H₄³⁺ as a centred triangle: a lower bound from the local energy of a combination of Slater functions

An electron moves around these fixed nuclei, with positions (x, y, z) in bohr:
  1: charge 1 at (0, 0, 0)
  2: charge 1 at (1.6, 0, 0)
  3: charge 1 at (−0.8, 1.39, 0)
  4: charge 1 at (−0.8, −1.39, 0)
E is the ground-state energy. In atomic units, without the constant repulsion between the nuclei, H = −∇²/2 + V, where V is the sum over the nuclei of −(charge)/(distance from the nucleus). Write Δ for ∇².
A variational calculation with many Gaussians gives E ≈ −2.3190 (computed). The task is to prove a lower bound without a basis set.

Terms that are alike share a coefficient, and are written as sums:
  Σ is over all the nuclei
  Σ_A is over nucleus 1
  Σ_B is over nuclei 2, 3 and 4
  Σ_K is over the pairs (1, 2), (1, 3) and (1, 4), 1.6 apart
Inside a sum, a is the electron's distance from the first nucleus and b from the second. So |∇a| = 1 and Δa = 2/a, and c = ∇a·∇b is the cosine of the angle between the directions to the two nuclei. Also r² = x² + y² + z².

For a positive function P, which may have cusps but no kink across a surface, the local energy of φ = P is
  W = Hφ/φ = V − ΔP/(2P).
For any state ψ, integration by parts gives ⟨ψ|H − W|ψ⟩ = ∫|∇ψ − ψ∇φ/φ|²/2 ≥ 0, so E ≥ inf W (Barta's inequality). If P is a linear combination of fixed functions, W ≥ a given bound is one linear constraint on the coefficients for each point, so the best bound comes from linear programs, and needs no integrals. Only a few constraints are active. Adding a multiple of f to P changes W at the rate ((V − W)f − Δf/2)/P. The sum of these rates, weighted by the active constraints' Lagrange multipliers, is the rate at which the best bound starts to change, so it gives the coefficient's sign. The exception is an f that outgrows P far away, as a negative coefficient would then make P negative. Limits are for ε → 0⁺. Where W diverges, the constraint is that its leading coefficient is not negative, and the rates are those of that coefficient. The rates use the printed coefficients. Multipliers and optimized values are only computed. The multipliers add up to 1, apart from those where W diverges, and negligible ones are left out. “Proved” means that P > 0 and W ≥ the bound were verified for all configurations by interval arithmetic on boxes, with 1/r as a coordinate far away, and with each pole bounded through its coefficient. Proved bounds are rounded down, and the gaps and their percentages come from the bounds and E as printed.

Far away, W tends to −k²/2 if P falls off as exp(−kr), so the bound can only approach E if k ≤ √(−2E) ≈ 2.15. Start with equal orbitals on all the nuclei, P = Σ(exp(−2a)). At a nucleus, W has a pole with coefficient 2/P minus the charge. For one nucleus of each kind:
  nucleus 1: P ≈ 1.122, coefficient 0.783
  nucleus 2: P ≈ 1.049, coefficient 0.907
No pole is negative, and E ≥ −3.11 is proved, which leaves a gap of 0.79 to the computed E. W is lowest at (0.5, 0.9, 0), 1.0 from nucleus 1, which is constraint (1).

Each new term comes from a scan of simple ones, with exponents and constants sized from the variational calculation. Every candidate in turn is added, with all the coefficients roughly optimized, and is set aside if that fails or makes them very large. One of the rest is picked by how close its bound comes to the computed E, with a penalty for a long formula. The other candidates shown are sampled afterwards, favouring those that gain, but leaving out any that beat it or nearly tie. Pairs of the candidates shown are tried too, though some may be skipped. A pair is kept only if it looks clearly better than those tried that include the term picked and have no tiny coefficient. The search also tries dropping a term that it added earlier. These tries are reported only when they are adopted.

Round 1. About 55 candidates are tried for a term βf, including these:
  f = Σ_A(exp(−2a)/(1 + a)), Δf = Σ_A((−4/(a(1 + a)) + 4/(1 + a) − 2/(a(1 + a)²) + 4/(1 + a)² + 2/(1 + a)³) exp(−2a)).
  f = Σ_K(ab exp(−1.5a − 1.5b)), Δf = Σ_K((2a/b + 2b/a − 6a − 6b + 2c + 4.5ab − 3ac − 3bc + 4.5abc) exp(−1.5a − 1.5b)).
  f = Σ_K(exp(−2a)/(3 + b)), Δf = Σ_K((−4/(a(3 + b)) + 4/(3 + b) − 2/(b(3 + b)²) + 4c/(3 + b)² + 2/(3 + b)³) exp(−2a)).
  f = Σ_A(a exp(−6a)), Δf = Σ_A((2/a − 24 + 36a) exp(−6a)).
  f = Σ_K(exp(−a − b)), Δf = Σ_K((−2/a − 2/b + 2 + 2c) exp(−a − b)).
With all the coefficients optimized again:
  f | rate at (1) | best β | bound
  Σ_A(exp(−2a)/(1 + a)) | −0.12 | −0.44 | −3.04
  Σ_K(ab exp(−1.5a − 1.5b)) | 0.50 | 1.4 | −2.74
  Σ_K(exp(−2a)/(3 + b)) | 0.066 | 3.3 | −3.05
  Σ_A(a exp(−6a)) | −0.059 | −2.2 | −3.00
  Σ_K(exp(−a − b)) | 0.56 | 30 | −2.61
Keep Σ_K(exp(−a − b)), so that P = Σ(exp(−2a)) + β Σ_K(exp(−a − b)).
With β = 30, E ≥ −2.62 is proved, which leaves a gap of 0.30.
At the optimum, the active constraints are:
  (1) (0, 0, 1.3), 1.3 from nucleus 1: multiplier 0.96
  (2) (1.9, 0, 0), 0.30 from nucleus 2: multiplier 0.04

Round 2. About 55 candidates are tried for a term γf, including these:
  f = Σ_K((b² − a²) exp(−6b)), Δf = Σ_K((12a²/b − 36b − 36a² + 24ac + 36b²) exp(−6b)).
  f = Σ_K(exp(−1.6a − 0.4b)), Δf = Σ_K((−3.2/a − 0.8/b + 0.16(17 + 8c)) exp(−1.6a − 0.4b)).
  f = Σ_K(b² exp(−2a)), Δf = Σ_K((6 − 4b²/a + 4b² − 8bc) exp(−2a)). It outgrows P far away, so γ ≥ 0.
  f = exp(−2√(3 + r²)), Δf = (4r²/(3 + r²) + 2r²/((3 + r²)√(3 + r²)) − 6/√(3 + r²)) exp(−2√(3 + r²)).
  f = z² exp(−2√(1 + r²))/(1 + r²), Δf = (2/(1 + r²) − 14z²/((1 + r²)√(1 + r²)) − 14z²/(1 + r²)² + 4r²z²/(1 + r²)² + 10r²z²/((1 + r²)²√(1 + r²)) + 8r²z²/(1 + r²)³) exp(−2√(1 + r²)).
  f = Σ_K(exp(−a − b)/(a + b)), Δf = Σ_K((−2/(a(a + b)) − 2/(b(a + b)) + 2(1 + c)/(a + b) − 2/(a(a + b)²) − 2/(b(a + b)²) + 4(1 + c)/(a + b)² + 4(1 + c)/(a + b)³) exp(−a − b)).
With all the coefficients optimized again:
  f | rates at (1), (2) | weighted sum | best γ | bound
  Σ_K((b² − a²) exp(−6b)) | −0.000089, −0.74 | −0.030 | no gain (meaning under about 1% of what is left to gain)
  Σ_K(exp(−1.6a − 0.4b)) | 0.0025, −0.036 | 0.00096 | 5.4 | −2.605
  Σ_K(b² exp(−2a)) | 0.13, −0.20 | 0.12 | 0.86 | −2.502
  exp(−2√(3 + r²)) | 0.0036, −0.0028 | 0.0033 | 21 | −2.445
  z² exp(−2√(1 + r²))/(1 + r²) | 0.019, −0.00068 | 0.018 | 2.8 | −2.550
  Σ_K(exp(−a − b)/(a + b)) | −0.0083, −0.013 | −0.0085 | −3.7 | −2.519
Keep exp(−2√(3 + r²)), so that P = Σ(exp(−2a)) + β Σ_K(exp(−a − b)) + γ exp(−2√(3 + r²)).
With γ = 21 and β = 2, E ≥ −2.446 is proved, which leaves a gap of 0.13.
At the optimum, the active constraints are:
  (1) (1.2, 1.1, 0), 1.2 from nucleus 2: multiplier 0.73
  (2) (0, 0, 0.32), 0.32 from nucleus 1: multiplier 0.27

Round 3. About 55 candidates are tried for a term δf, including these:
  f = Σ_B(exp(−3a)), Δf = Σ_B((9 − 6/a) exp(−3a)).
  f = Σ_K(exp(−a − 2b)), Δf = Σ_K((−2/a − 4/b + 5 + 4c) exp(−a − 2b)).
  f = Σ_A(a² exp(−3a)), Δf = Σ_A((6 − 18a + 9a²) exp(−3a)).
  f = Σ_K(a exp(−2b)), Δf = Σ_K((2/a − 4a/b + 4a − 4c) exp(−2b)). It outgrows P far away, so δ ≥ 0.
  f = Σ_A(a³ exp(−2a)), Δf = Σ_A((12a − 16a² + 4a³) exp(−2a)). It outgrows P far away, so δ ≥ 0.
  f = z² exp(−3√(3 + r²)), Δf = (2 + 9r²z²/(3 + r²) + 3r²z²/((3 + r²)√(3 + r²)) − 21z²/√(3 + r²)) exp(−3√(3 + r²)).
With all the coefficients optimized again:
  f | rates at (1), (2) | weighted sum | best δ | bound
  Σ_B(exp(−3a)) | −0.11, −0.055 | −0.095 | −0.37 | −2.405
  Σ_K(exp(−a − 2b)) | −0.043, −0.042 | −0.043 | −1.6 | −2.398
  Σ_A(a² exp(−3a)) | 0.0025, −0.15 | −0.039 | −1.1 | −2.422
  Σ_K(a exp(−2b)) | −0.035, −0.20 | −0.080 | no gain
  Σ_A(a³ exp(−2a)) | 0.26, −0.31 | 0.11 | 0.036 | −2.443
  z² exp(−3√(3 + r²)) | −0.0015, −0.0016 | −0.0015 | −15 | −2.422
Keep Σ_K(exp(−a − 2b)), so that P = Σ(exp(−2a)) + β Σ_K(exp(−a − b)) + γ exp(−2√(3 + r²)) + δ Σ_K(exp(−a − 2b)).
With δ = −1.7, γ = 22 and β = 4.3, E ≥ −2.4 is proved, which leaves a gap of 0.081.
At the optimum, the active constraints are:
  (1) (1, 1.6, 0), 1.7 from nucleus 2: multiplier 0.69
  (2) (0, 0, 0.32), 0.32 from nucleus 1: multiplier 0.2
  (3) (1.2, 0, 0), 0.40 from nucleus 2: multiplier 0.11

Round 4. So far k = 2. Try other values in P = Σ(exp(−ka)) + β Σ_K(exp(−0.5ka − 0.5kb)) + γ exp(−k√(3 + r²)) + δ Σ_K(exp(−0.5ka − kb)), optimizing the coefficients for each:
  k = 1.5: −2.527
  k = 1.7: −2.460
  k = 1.8: −2.432
  k = 2: −2.398
  k = 2.1: −2.469
So k stays at 2.

Round 5. About 55 candidates are tried for a term ηf, including these:
  f = Σ_K((a + b)² exp(−a − b)), Δf = Σ_K((4(a + b)/a − 2(a + b)²/a + 4(a + b)/b − 2(a + b)²/b + 4(1 + c) − 8(1 + c)(a + b) + 2(1 + c)(a + b)²) exp(−a − b)). It outgrows P far away, so η ≥ 0.
  f = Σ_A(a² exp(−3a)).
  f = Σ_K((a² − b²) exp(−3a)), Δf = Σ_K((−18a + 6b²/a + 9a² − 9b² + 12bc) exp(−3a)).
  f = Σ_K((b − a) exp(−2b)), Δf = Σ_K((−2/a + 2/b − 8 + 4a/b − 4a + 4b + 4c) exp(−2b)).
  f = Σ_B(exp(−3a)).
With all the coefficients optimized again:
  f | rates at (1), (2), (3) | weighted sum | best η | bound
  Σ_K((a + b)² exp(−a − b)) | 1.4, −1.1, −1.3 | 0.60 | 0.020 | −2.391
  Σ_A(a² exp(−3a)) | −0.0035, −0.11, −0.019 | −0.027 | −0.95 | −2.382
  Σ_K((a² − b²) exp(−3a)) | 0.15, −2.3, 0.46 | −0.31 | −0.041 | −2.392
  Σ_K((b − a) exp(−2b)) | 0.10, −0.010, 0.32 | 0.10 | 0.22 | −2.366
  Σ_B(exp(−3a)) | −0.055, −0.039, 0.21 | −0.023 | −0.30 | −2.392
Keep Σ_K((b − a) exp(−2b)), so that P = Σ(exp(−2a)) + β Σ_K(exp(−a − b)) + γ exp(−2√(3 + r²)) + δ Σ_K(exp(−a − 2b)) + η Σ_K((b − a) exp(−2b)).
With η = 0.224, δ = −0.86, γ = 17.4 and β = 1.5, E ≥ −2.368 is proved, which leaves a gap of 0.049.
At the optimum, the active constraints are:
  (1) (0.9, 1.5, 0), 1.7 from nuclei 1, 2 and 3: multiplier 0.51
  (2) (0, 0, 0.4), 0.40 from nucleus 1: multiplier 0.24
  (3) (0.2, 0.4, 0), 0.45 from nucleus 1: multiplier 0.13
  (4) (1, 0, 0), 0.60 from nucleus 2: multiplier 0.12
  (5) (1.6 + ε, 0, 0), on nucleus 2: the coefficient of 1/ε in W, multiplier 0.083

Round 6. About 55 candidates are tried for a term ζf, including these:
  f = Σ_B(exp(−3a)).
  f = exp(−3√(1 + r²)), Δf = (9r²/(1 + r²) + 3r²/((1 + r²)√(1 + r²)) − 9/√(1 + r²)) exp(−3√(1 + r²)).
  f = Σ_K((a² − b²) exp(−6a)), Δf = Σ_K((−36a + 12b²/a + 36a² − 36b² + 24bc) exp(−6a)).
  f = z² exp(−3√(3 + r²)).
  f = Σ_A(exp(−2a)), Δf = Σ_A((4 − 4/a) exp(−2a)).
  f = z² exp(−2√(3 + r²))/(3 + r²), Δf = (2/(3 + r²) − 14z²/((3 + r²)√(3 + r²)) − 14z²/(3 + r²)² + 4r²z²/(3 + r²)² + 10r²z²/((3 + r²)²√(3 + r²)) + 8r²z²/(3 + r²)³) exp(−2√(3 + r²)).
With all the coefficients optimized again:
  f | rates at (1), (2), (3), (4), (5) | weighted sum | best ζ | bound
  Σ_B(exp(−3a)) | −0.097, −0.061, −0.079, −0.11, 2.0 | 0.078 | 0.057 | −2.362
  exp(−3√(1 + r²)) | −0.010, 0.035, 0.033, −0.010, −0.0034 | 0.0061 | 0.32 | −2.365
  Σ_K((a² − b²) exp(−6a)) | 0.0094, 2.2, 2.1, 0.24, 0.00052 | 0.83 | 0.0075 | −2.361
  z² exp(−3√(3 + r²)) | −0.0019, −0.0012, −0.0030, −0.0023, 0 | −0.0019 | −8.3 | −2.353
  Σ_A(exp(−2a)) | −0.052, 0.29, 0.19, −0.15, −0.040 | 0.046 | 0.055 | −2.364
  z² exp(−2√(3 + r²))/(3 + r²) | −0.0037, −0.0021, −0.0056, −0.0043, 0 | −0.0036 | −4.2 | −2.354
Keep z² exp(−3√(3 + r²)), so that P = Σ(exp(−2a)) + β Σ_K(exp(−a − b)) + γ exp(−2√(3 + r²)) + δ Σ_K(exp(−a − 2b)) + η Σ_K((b − a) exp(−2b)) + ζz² exp(−3√(3 + r²)).
With ζ = −8.3, η = 0.24, δ = −0.74, γ = 16.2 and β = 1.2, E ≥ −2.353 is proved, which leaves a gap of 0.034.
At the optimum, the active constraints are:
  (1) (0.01, 0, 0.49), 0.49 from nucleus 1: multiplier 0.74
  (2) (0.9, 0, 0), 0.70 from nucleus 2: multiplier 0.18
  (3) (0, 0, 1.7), 1.7 from nucleus 1: multiplier 0.04
  (4) (0.9, 1.6, 0), 1.7 from nuclei 2 and 3: multiplier 0.04
  (5) (1.6 + ε, 0, 0), on nucleus 2: the coefficient of 1/ε in W, multiplier 0.064

Round 7. About 50 candidates are tried for a term κf, including these:
  f = Σ_A(a² exp(−6a)), Δf = Σ_A((6 − 36a + 36a²) exp(−6a)).
  f = Σ_K(exp(−1.6a − 0.4b)).
  f = Σ_K(a² exp(−2b)), Δf = Σ_K((6 − 4a²/b + 4a² − 8ac) exp(−2b)). It outgrows P far away, so κ ≥ 0.
  f = Σ_K(b exp(−2a)), Δf = Σ_K((2/b − 4b/a + 4b − 4c) exp(−2a)). It outgrows P far away, so κ ≥ 0.
  f = Σ_A(exp(−2a)/(3 + a)), Δf = Σ_A((−4/(a(3 + a)) + 4/(3 + a) − 2/(a(3 + a)²) + 4/(3 + a)² + 2/(3 + a)³) exp(−2a)).
With all the coefficients optimized again:
  f | rates at (1), (2), (3), (4), (5) | weighted sum | best κ | bound
  Σ_A(a² exp(−6a)) | 0.046, −0.010, −0.0036, −0.0019, −0.00019 | 0.032 | 0.59 | −2.340
  Σ_K(exp(−1.6a − 0.4b)) | 0.26, −0.098, −0.077, −0.091, −0.10 | 0.16 | 0.054 | −2.346
  Σ_K(a² exp(−2b)) | −0.24, −1.7, 0.0037, −0.055, 2.7 | −0.31 | no gain
  Σ_K(b exp(−2a)) | 0.86, −0.92, 0.096, −0.084, −0.29 | 0.45 | 0.020 | −2.346
  Σ_A(exp(−2a)/(3 + a)) | 0.044, −0.048, −0.021, −0.018, −0.0095 | 0.022 | 0.33 | −2.347
Keep Σ_A(a² exp(−6a)), so that P = Σ(exp(−2a)) + β Σ_K(exp(−a − b)) + γ exp(−2√(3 + r²)) + δ Σ_K(exp(−a − 2b)) + η Σ_K((b − a) exp(−2b)) + ζz² exp(−3√(3 + r²)) + κ Σ_A(a² exp(−6a)).
With κ = 0.6, ζ = −10.5, η = 0.24, δ = −0.6, γ = 19.4 and β = 1.17, E ≥ −2.341 is proved, which leaves a gap of 0.022.

In all, P = Σ(exp(−2a)) + 1.17 Σ_K(exp(−a − b)) + 19.4 exp(−2√(3 + r²)) − 0.6 Σ_K(exp(−a − 2b)) + 0.24 Σ_K((b − a) exp(−2b)) − 10.5z² exp(−3√(3 + r²)) + 0.6 Σ_A(a² exp(−6a))
gives E ≥ −2.341. The gap is 0.95% of the binding energy, −E.